A relativistic kinetic energy with a quartic potential on the line

(a) A particle on the line has H = √(p² + M²) + V with M = 2 and V = x⁴ + x²/2 + |x|/2 (ħ = c = 1). Enclose its lowest energy E₀ among odd states.
(b) As in (a), with V = 4x⁴ + x²/2 + |x|/2.
(c) As in (a), with V = 9x⁴ + x²/2 + |x|/2.

Bounds are rounded outwards (lower ones down, upper ones up), and Kato's constant is rounded down. Gaps and percentages come from the rounded numbers as printed.

(a) Writing ψ = xf(|x|) makes f a radial function in 3 dimensions, on which |p| acts as it does there. As e^(−t|p|) preserves positivity, Barta's |p| ≥ (|p|φ)/φ holds for φ > 0. On the Poisson kernel b(b² + x²)^(−2), and on its integral over b, |p| acts as −∂/∂b. Take x > 0, since all terms are even. By Cauchy–Schwarz, √(p² + M²) ≥ k|p| + M√(1 − k²) for 0 ≤ k ≤ 1.

Kato's inequality has the constant 2/π > 5/8 here, so |p| ≥ (5/8)/x. With k = 3/5 and U = V + (3/5)((5/8)/x),
  x(U − 19/16) = x⁵ + x³/2 + x²/2 − 19x/16 + 3/8 = (x − 1/2)²(x³ + x² + 5x/4 + 3/2) ≥ 0
so E₀ ≥ 19/16 + 8/5 = 223/80 > 2.78.

φ = (1/4 + x²)^(−1) gives |p| ≥ 1/(1/4 + x²). With k = 3/5 and U = V + (3/5)(1/(1/4 + x²)),
  (4x² + 1)(U − 79/50) = 4x⁶ + 3x⁴ + 2x³ − 291x²/50 + x/2 + 41/50 = (x − 3/5)²(4x⁴ + 24x³/5 + 183x²/25 + 485x/54 + 41/18) + 503x³/6750 + 28x²/625 ≥ 0
so E₀ ≥ 79/50 + 8/5 = 159/50 = 3.18.

φ = (1 + x²)^(−2) gives |p| ≥ (3 − x²)/(1 + x²). With k = 3/5 and U = V + (3/5)((3 − x²)/(1 + x²)),
  (x² + 1)(U − 7/4) = x⁶ + 3x⁴/2 + x³/2 − 37x²/20 + x/2 + 1/20 = (x − 1/2)²(x⁴ + x³ + 9x²/4 + 5x/2 + 1/20) + (3/80)(x − 1)² ≥ 0
so E₀ ≥ 7/4 + 8/5 = 67/20 = 3.35.

Upper bound. The state f = e^(−a²x²/2) has ⟨H⟩ ≤ √(3a²/2 + 4) + 15/(4a⁴) + 3/(4a²) + 1/(√π·a), by concavity of the root. That is least near a = 1.92, and a = 2 gives E₀ ≤ √10 + 15/64 + 3/16 + 1/(2√π) < 3.87.

So 3.35 ≤ E₀ ≤ 3.87, a gap of 29% of the height above M + min V (1.78). Numerically (uncertified) E₀ ≈ 3.783. On the same scale the lower bounds 2.78, 3.18 and 3.35 miss it by 56%, 34% and 24%, and the upper by 4.9%.

(b) Kato's inequality has the constant 2/π > 5/8 here, so |p| ≥ (5/8)/x. With k = 3/5 and U = V + (3/5)((5/8)/x),
  x(U − 5/4) = 4x⁵ + x³/2 + x²/2 − 5x/4 + 3/8 = (x − 5/12)²(4x³ + 10x²/3 + 31x/12 + 56/27) + 155x/5184 + 29/1944 ≥ 0
so E₀ ≥ 5/4 + 8/5 = 57/20 = 2.85.

φ = (1/4 + x²)^(−1) gives |p| ≥ 1/(1/4 + x²). With k = 4/5 and U = V + (4/5)(1/(1/4 + x²)),
  (4x² + 1)(U − 11/5) = 16x⁶ + 6x⁴ + 2x³ − 83x²/10 + x/2 + 1 = (x − 1/2)²(16x⁴ + 16x³ + 18x² + 16x + 11/4) + (9/20)(x − 5/6)² ≥ 0
so E₀ ≥ 11/5 + 6/5 = 17/5 = 3.4.

φ = (16/25 + x²)^(−2) gives |p| ≥ (12/5 − 5x²/4)/(16/25 + x²). With k = 4/5 and U = V + (4/5)((12/5 − 5x²/4)/(16/25 + x²)),
  (25x² + 16)(U − 37/15) = 100x⁶ + 153x⁴/2 + 25x³/2 − 236x²/3 + 8x + 128/15 = x(x − 1/2)²(100x³ + 100x² + 303x/2 + 139) + (539/24)(x − 3/5)² + x/5 + 269/600 ≥ 0
so E₀ ≥ 37/15 + 6/5 = 11/3 > 3.66.

Upper bound. The state f = e^(−a²x²/2) has ⟨H⟩ ≤ √(3a²/2 + 4) + 15/a⁴ + 3/(4a²) + 1/(√π·a), by concavity of the root. That is least near a = 2.37, and a = 5/2 gives E₀ ≤ √214/4 + 48/125 + 3/25 + 2/(5√π) < 4.39.

So 3.66 ≤ E₀ ≤ 4.39, a gap of 32% of the height above M + min V (2.25). Numerically (uncertified) E₀ ≈ 4.250. On the same scale the lower bounds 2.85, 3.40 and 3.66 miss it by 62%, 38% and 26%, and the upper by 6.2%.

(c) Kato's inequality has the constant 2/π > 5/8 here, so |p| ≥ (5/8)/x. With k = 3/5 and U = V + (3/5)((5/8)/x),
  x(U − 4/3) = 9x⁵ + x³/2 + x²/2 − 4x/3 + 3/8 = x(x − 1/3)²(9x² + 6x + 7/2) + (13/6)(x − 31/78)² + 23/702 ≥ 0
so E₀ ≥ 4/3 + 8/5 = 44/15 > 2.93.

φ = (1/4 + x²)^(−1) gives |p| ≥ 1/(1/4 + x²). With k = 4/5 and U = V + (4/5)(1/(1/4 + x²)),
  (4x² + 1)(U − 12/5) = 36x⁶ + 11x⁴ + 2x³ − 91x²/10 + x/2 + 4/5 = (x − 2/5)²(36x⁴ + 144x³/5 + 707x²/25 + 2502x/125 + 97/250) + 2(x − 3/5)² + 49x/6250 + 56/3125 ≥ 0
so E₀ ≥ 12/5 + 6/5 = 18/5 = 3.6.

φ = (9/16 + x²)^(−2) gives |p| ≥ (9/4 − 4x²/3)/(9/16 + x²). With k = 4/5 and U = V + (4/5)((9/4 − 4x²/3)/(9/16 + x²)),
  (16x² + 9)(U − 41/15) = 144x⁶ + 89x⁴ + 8x³ − 563x²/10 + 9x/2 + 21/5 = (x − 5/12)²(144x⁴ + 120x³ + 164x² + 743x/6 + 649/45) + 4(x − 5/8)² + 17x/864 + 433/3240 ≥ 0
so E₀ ≥ 41/15 + 6/5 = 59/15 > 3.93.

Upper bound. The state f = e^(−a²x²/2) has ⟨H⟩ ≤ √(3a²/2 + 4) + 135/(4a⁴) + 3/(4a²) + 1/(√π·a), by concavity of the root. That is least near a = 2.72, and a = 8/3 gives E₀ ≤ 2√33/3 + 10935/16384 + 27/256 + 3/(8√π) < 4.82.

So 3.93 ≤ E₀ ≤ 4.82, a gap of 34% of the height above M + min V (2.65). Numerically (uncertified) E₀ ≈ 4.650. On the same scale the lower bounds 2.93, 3.60 and 3.93 miss it by 65%, 40% and 27%, and the upper by 6.4%.